Projector identities for a valence-bond solid on a graph of five sites and five bonds

H is a sum over bonds i–j of polynomials in x = Sᵢ·Sⱼ (ħ = 1). Enclose its lowest eigenvalue E₀ for
  (a) spins 1, 1, 1, 2, 1, with x² + 2x on 1–2, 1–3; x² + 6x on 2–4, 3–4; x on 4–5
  (b) spins 1, 1, 1, 2, 1, with x² + 4x on 1–2, 1–3; x² + 3x on 2–4, 3–4; x on 4–5
  (c) spins 1, 1, 1, 2, 1, with x² + 4x on 1–2, 1–3; x² + 6x on 2–4, 3–4; x on 4–5

Bounds are rounded outwards (lower ones down, upper ones up). Percentages come from the rounded numbers as printed.

(a) On a bond of total spin S, x = [S(S+1) − sᵢ(sᵢ+1) − sⱼ(sⱼ+1)]/2, which gives each term's whole spectrum:
bonds | S | x | term
1–2, 1–3 | 0, 1, 2 | −2, −1, 1 | 0, −1, 3
2–4, 3–4 | 1, 2, 3 | −3, −1, 2 | −9, −5, 16
4–5 | 1, 2, 3 | −3, −1, 2 | −3, −1, 2
The least values give E₀ ≥ 2·(−1) + 2·(−9) − 3 = −23.

Following Affleck, Kennedy, Lieb and Tasaki, split each spin s into 2s spins ½, put m singlets on each bond, and symmetrize each site. A bond then has S ≤ sᵢ + sⱼ − m. Expanding this state in coherent states shows that its ⟨x⟩ is (sᵢ + 1)(sⱼ + 1) times the mean of Ωᵢ·Ωⱼ for unit vectors with the weight Π(1 − Ωᵢ·Ωⱼ)ᵐ. On a bond in no loop, that mean is −m/(m + 2). On a loop of L single bonds it is (u + uᴸ⁻¹)/(1 + 3uᴸ), with u = −1/3. In the valence-bond state,
  1–2, 1–3: m = 1 and S ≤ 1, so (x + 2)(x + 1) = x² + 3x + 2 vanishes and the term is −2 − x, with ⟨x⟩ = 2·2·(−5/14) = −10/7
  2–4, 3–4: m = 1 and S ≤ 2, so (x + 3)(x + 1) = x² + 4x + 3 vanishes and the term is −3 + 2x, with ⟨x⟩ = 2·3·(−5/14) = −15/7
  4–5: m = 2 and S ≤ 1, so x = −3 and the term is −3
This gives ⟨H⟩ = 2·(−4/7) + 2·(−51/7) − 3 = −131/7 ≤ −18.7142.

Hence −23 ≤ E₀ ≤ −18.7142, a gap of 16% of the combined range of the leftover multiples of x (26). Numerically (uncertified) E₀ ≈ −20.0301, so the lower bound has 69% of the slack.

(b) The spectra are
bonds | S | x | term
1–2, 1–3 | 0, 1, 2 | −2, −1, 1 | −4, −3, 5
2–4, 3–4 | 1, 2, 3 | −3, −1, 2 | 0, −2, 10
4–5 | 1, 2, 3 | −3, −1, 2 | −3, −1, 2
The least values give E₀ ≥ 2·(−4) + 2·(−2) − 3 = −15.

In the valence-bond state,
  1–2, 1–3: m = 1 and S ≤ 1, so (x + 2)(x + 1) = x² + 3x + 2 vanishes and the term is −2 + x, with ⟨x⟩ = 2·2·(−5/14) = −10/7
  2–4, 3–4: m = 1 and S ≤ 2, so (x + 3)(x + 1) = x² + 4x + 3 vanishes and the term is −3 − x, with ⟨x⟩ = 2·3·(−5/14) = −15/7
  4–5: m = 2 and S ≤ 1, so x = −3 and the term is −3
This gives ⟨H⟩ = 2·(−24/7) + 2·(−6/7) − 3 = −81/7 ≤ −11.5714.

Hence −15 ≤ E₀ ≤ −11.5714, a gap of 21% of the combined range of the leftover multiples of x (16). Numerically E₀ ≈ −11.7707, so the lower bound has 94% of the slack.

(c) The spectra are
bonds | S | x | term
1–2, 1–3 | 0, 1, 2 | −2, −1, 1 | −4, −3, 5
2–4, 3–4 | 1, 2, 3 | −3, −1, 2 | −9, −5, 16
4–5 | 1, 2, 3 | −3, −1, 2 | −3, −1, 2
The least values give E₀ ≥ 2·(−4) + 2·(−9) − 3 = −29.

In the valence-bond state,
  1–2, 1–3: m = 1 and S ≤ 1, so (x + 2)(x + 1) = x² + 3x + 2 vanishes and the term is −2 + x, with ⟨x⟩ = 2·2·(−5/14) = −10/7
  2–4, 3–4: m = 1 and S ≤ 2, so (x + 3)(x + 1) = x² + 4x + 3 vanishes and the term is −3 + 2x, with ⟨x⟩ = 2·3·(−5/14) = −15/7
  4–5: m = 2 and S ≤ 1, so x = −3 and the term is −3
This gives ⟨H⟩ = 2·(−24/7) + 2·(−51/7) − 3 = −171/7 ≤ −24.4285.

Hence −29 ≤ E₀ ≤ −24.4285, a gap of 18% of the combined range of the leftover multiples of x (26). Numerically E₀ ≈ −25.4299, so the lower bound has 78% of the slack.